Anharmonic zero-point energy of FHgI

In dimensionless normal coordinates q ∈ ℝ⁴, without rotational and Coriolis terms, model FHgI by H = Σωᵢ(pᵢ² + qᵢ²)/2 + V₃ + V₄ + 0.06Σqᵢ⁶, with pᵢ = −i∂ᵢ. In cm⁻¹, ω₁ = 562 (Hg–F stretch), ω₂ = 198 (Hg–I stretch), ω₃ = 106 (bend) and ω₄ = 106 (bend), and

V₃ = −28q₁³ − 5.6q₁²q₂ + 34(q₁q₃² + q₁q₄²) − 6.1q₂³,
V₄ = 1.9q₁⁴ + 0.15q₁²q₂² − 7(q₁²q₃² + q₁²q₄²) + 0.3q₂⁴ − 0.23(q₂²q₃² + q₂²q₄²) + 1.3(q₃⁴ + q₄⁴) + 2.6q₃²q₄².

These are the leading terms, rounded, of a fit to B3LYP/def2-TZVPP gradients, and the sextic wall is added by hand. Bound the lowest eigenvalue E. All claims are about this model, not about experiment.

Bounds, including any figure marked "at least", are rounded outwards (lower ones down, upper ones up), and the threshold for t is rounded up. Widths and percentages come from the printed numbers.

The wall is needed. Without it, the potential along q = t(−1, 0, 1, 0) is 334t² − 6t³ − 3.8t⁴, negative beyond t = 8.62, so a wave packet moved out there has arbitrarily low energy.

The harmonic ground state has energy 486, plus ¾(1.9 + 0.3 + 2.6) + ¼(0.15 − 14 − 0.46 + 2.6) = 0.6725 from V₄ and 0.45 from the wall. So E ≤ 487.1225. At second order, V₃'s mean slopes lower this by 8²/1124 + 11.95²/396 = 0.4176, and its three-quantum states by 1.1484 (0.3734 from q₁q₃²). The result, 485.5565, is no bound.

For polynomials Wᵢ(q), ‖(∂ᵢ + Wᵢ)ψ‖² ≥ 0 says that pᵢ² ≥ ∂ᵢWᵢ − Wᵢ². So E ≥ L if the potential plus Σωᵢ(∂ᵢWᵢ − Wᵢ²)/2 − L is a sum of squares. A semidefinite program finds W and Gram matrices of sizes 16, 8, 8 and 3, which are then made exact and checked. The slack is the distance from L to the best upper bound, 485.530, relative to the 1.59 by which the harmonic state lies above that.

terms in Wᵢ | coefficients | L | slack | time
linear | 8 | 304.9 | 11400% | 200 ms
linear, and qᵢ², qᵢ³ | 14 | 432.8 | 3320% | 100 ms
any quadratic (without qᵢ³) | 22 | 433.9 | 3250% | 200 ms
cubic in qᵢ and one other mode | 42 | 485.23 | 19% | 100 ms
any cubic | 48 | 485.24 | 18% | 200 ms

Ritz's method gives E ≤ 486.68 with up to 2 quanta (15 states), 485.536 with up to 4 quanta (70 states), 485.531 with up to 6 quanta (210 states) and 485.530 with up to 14 quanta (3060 states).

The last certificate's largest terms are

W₁ ≈ 0.9978q₁ − 0.0496q₁² + 0.0406q₃² + 0.0406q₄² − 0.0298
W₂ ≈ 1.0017q₂ − 0.0442 − 0.0306q₂² − 0.004q₁² + 0.002q₁q₃²
W₃ ≈ 1.0015q₃ + 0.1061q₁q₃ − 0.0216q₁²q₃ + 0.0092q₃³ + 0.0071q₃q₄²
W₄ ≈ 1.0015q₄ + 0.1061q₁q₄ − 0.0216q₁²q₄ + 0.0092q₄³ + 0.0071q₃²q₄

To first order, 34q₁q₃² calls for 2·34/774 = 0.088 as the coefficient of q₁q₃ in W₃; the optimum has 0.11. The dual program is a relaxation: it minimizes the energy over moments of q that obey just these inequalities. The next table gives the fall in L when one Wᵢ alone is kept linear, and uncertified moments for linear W / cubic W / the best Ritz state.

mode | loss | ⟨q⟩ | ⟨q²⟩ | ⟨q⁴⟩
1 (562) | 94 | −0.116 / 0.014 / 0.014 | 0.884 / 0.508 / 0.507 | 22.24 / 0.78 / 0.77
2 (198) | 5.3 | 0.047 / 0.060 / 0.060 | 0.542 / 0.504 / 0.504 | 4.15 / 0.76 / 0.76
3 (106) | 0.33 | 0 | 1.019 / 0.498 / 0.496 | 30.01 / 0.78 / 0.73
4 (106) | 0.33 | 0 | 1.019 / 0.498 / 0.496 | 30.01 / 0.78 / 0.73

Of the first row's slack, the second row (one-mode terms) removes 71%, and the fourth (those and pairs of modes) 99.83%. For this model of FHgI, 485.24 ≤ E ≤ 485.530, a width of 0.060% of E. The harmonic value 486 is too high by at least 0.47, and the second-order one is too high by at least 0.026. With the wall raised from 0.06, the same methods give [485.83, 486.42] (width 0.59) at 0.18 and [487.6, 489.3] (width 1.7) at 0.6.

Gaps and ratios use the printed bounds unless stated. Intermediate decimals and uncertified values are each rounded from full precision. The final lower bound is the row 'any cubic', and needs its whole certificate, not just the terms printed.